Contact forces on a line: energy bounds for AAAAABB with masses 3 : 1

Particles on a continuous line, at zero total momentum, have H = Σpᵢ²/2mᵢ − Σgᵢⱼ δ(xᵢ − xⱼ), with ħ = 1, masses m_A = 3 and m_B = 1, and couplings g_AA = 1, g_AB = 1 and g_BB = −1. Like particles are bosons. Bound the bottom E of the spectrum of AAAAABB, and test its stability.

Bounds given as decimals are rounded outwards (lower ones down, upper ones up), and decimal values of ε down. Percentages come from the printed numbers.

Pairs. If the kinetic energy is shared out as Σaᵢⱼpᵢⱼ², with pᵢⱼ conjugate to xᵢ − xⱼ, each attractive pair contributes at least −g²/4a. With μ the reduced mass, the naive a = 1/(12μ) drops the pairs' overall motion, and Hall and Post's a = (mᵢ + mⱼ)/(2μΣm) does not. Their optimized version also mixes spectators' momenta into each pᵢⱼ (particles are numbered alphabetically). Percentages are gaps to the best upper bound, relative to its size.
The attractive pairs AA and AB get a = (1/18, 1/9) and E ≥ 10 × (−9/2) + 10 × (−9/4) = −135/2 (151%), or a = (2/17, 8/51) and E ≥ 10 × (−17/8) + 10 × (−51/32) = −595/16 (38%). With p₁₂ = (p₁ − p₂)/2 and p₁₆ = (p₁ − p₆)/2 + (31/123)(p₂ + p₃ + p₄ + p₅) + (34/123)p₇, the shares can be a = (0.11702, 0.16577), rounded down, and E ≥ −36.45 (35%).

Orderings. Cut space into the orderings of the particles, and split each contact's g into shares y and y′ for the two orderings that meet there. In one ordering, give the particles numbers u that step up by y from left to right. Completing the squares |∂ᵢΨ + 2mᵢuᵢΨ|², with Σmu shifted to 0, absorbs those shares and leaves the energy ε = −2[Σmu² − (Σmu)²/Σm], so E ≥ min ε. One choice is y = g/2. Another is Barta's, 2mᵢuᵢ = −∂ᵢ ln ψ for ψ = exp(−Σκᵢⱼ|xᵢ − xⱼ|) with κ = μg, and then ε is ψ's local energy. Mirror images are counted together.
Here κ = 3/2 (AA), 3/4 (AB) and −1/2 (BB).
ordering | ε for y = g/2 | 2mu from ψ | its ε
AAAAABB | −353/17 | −15/2, −9/2, −3/2, 3/2, 9/2, 17/4, 13/4 | −499/16
AAAABAB | −512/17 | −15/2, −9/2, −3/2, 3/2, 11/4, 6, 13/4 | −457/16
AAAABBA | −293/17 | −15/2, −9/2, −3/2, 3/2, 11/4, 7/4, 15/2 | −451/16
AAABAAB | −543/17 | −15/2, −9/2, −3/2, 5/4, 3, 6, 13/4 | −427/16
AAABABA | −638/17 | −15/2, −9/2, −3/2, 5/4, 3, 7/4, 15/2 | −421/16
AAABBAA | −263/17 | −15/2, −9/2, −3/2, 5/4, 1/4, 9/2, 15/2 | −427/16
AABAAAB | −536/17 | −15/2, −9/2, −1/4, 0, 3, 6, 13/4 | −409/16
AABAABA | −627/17 | −15/2, −9/2, −1/4, 0, 3, 7/4, 15/2 | −403/16
AABABAA | −40 | −15/2, −9/2, −1/4, 0, 1/4, 9/2, 15/2 | −409/16
ABAAAAB | −491/17 | −15/2, −7/4, −3, 0, 3, 6, 13/4 | −403/16
ABAAABA | −34 | −15/2, −7/4, −3, 0, 3, 7/4, 15/2 | −397/16
BAAAAAB | −24 | −13/4, −6, −3, 0, 3, 6, 13/4 | −409/16
Halving is limited by AABABAA, where u = (0, 1/2, 1, 3/2, 2, 5/2, 3) and E ≥ −2[233/4 − (51/2)²/17] = −40 (49%). Barta's choice is limited by AAAAABB, and gives E ≥ −499/16 (16%).

Best shares. Maximizing min ε, with y + y′ ≥ g at each contact, is a convex problem, whose solution is rounded here. The last column compares its multipliers with the orderings' probabilities in the best one-term trial state shown below, each rounded so that they add up to 1.
ordering | y | ε | probability
AAAAABB | 0.5, 0.5, 0.5, 0.5, 1.07, −0.5 | −26.95 | 0.167 / 0.131
AAAABAB | 0.5, 0.5, 0.5, 0.851, −0.07, 0.492 | −26.94 | 0.114 / 0.106
AAAABBA | 0.5, 0.5, 0.5, 0.987, −0.5, 0.508 | −26.94 | 0.046 / 0.046
AAABAAB | 0.5, 0.5, 0.649, 0.149, 0.5, 0.551 | −26.95 | 0.104 / 0.104
AAABABA | 0.5, 0.5, 0.765, 0.013, 0.323, 0.449 | −26.92 | 0.043 / 0.045
AAABBAA | 0.5, 0.5, 0.838, −0.5, 0.677, 0.5 | −26.95 | 0.033 / 0.035
AABAAAB | 0.5, 0.456, 0.351, 0.5, 0.5, 0.595 | −26.95 | 0.109 / 0.114
AABAABA | 0.5, 0.558, 0.235, 0.5, 0.384, 0.405 | −26.94 | 0.046 / 0.049
AABABAA | 0.5, 0.616, 0.162, 0.162, 0.616, 0.5 | −26.97 | 0.018 / 0.019
ABAAAAB | 0.272, 0.544, 0.5, 0.5, 0.5, 0.639 | −26.93 | 0.137 / 0.148
ABAAABA | 0.361, 0.442, 0.5, 0.5, 0.442, 0.361 | −26.93 | 0.029 / 0.032
BAAAAAB | 0.728, 0.5, 0.5, 0.5, 0.5, 0.728 | −26.95 | 0.154 / 0.171
So E ≥ −26.97, and with six decimals in y, E ≥ −26.940 (0.14%, 0.1 s).

Upper bounds. The state exp(−Σ c × gap between neighbours) is continuous if each rate c depends only on the two groups that the gap separates, and an ordering then has weight Π1/c, as does its mirror image.
Barta's ψ has c = 15/2 (A|AAAABB), 13/4 (B|AAAAAB), 12 (AA|AAABB), 37/4 (AB|AAAAB), 15/2 (BB|AAAAA), 27/2 (AAA|AABB), 49/4 (AAB|AAAB) and 12 (ABB|AAAA), and the weighted mean of its ε gives E ≤ −26.82. A sum of six such terms gives −26.902 (6.6 s).

Result. The same method bounds the fragments, whose energies are the break-up thresholds. For the whole cluster, −26.940 ≤ E ≤ −26.902. The thresholds obey E(AAAAAB) ≥ −21.592, E(AAAABB) ≥ −15.164, E(AAAAA) + E(BB) ≥ −15.000 and E(AAAAB) + E(AB) ≥ −12.207, and the rest are no lower than the last, so AAAAABB is stable by at least 5.3.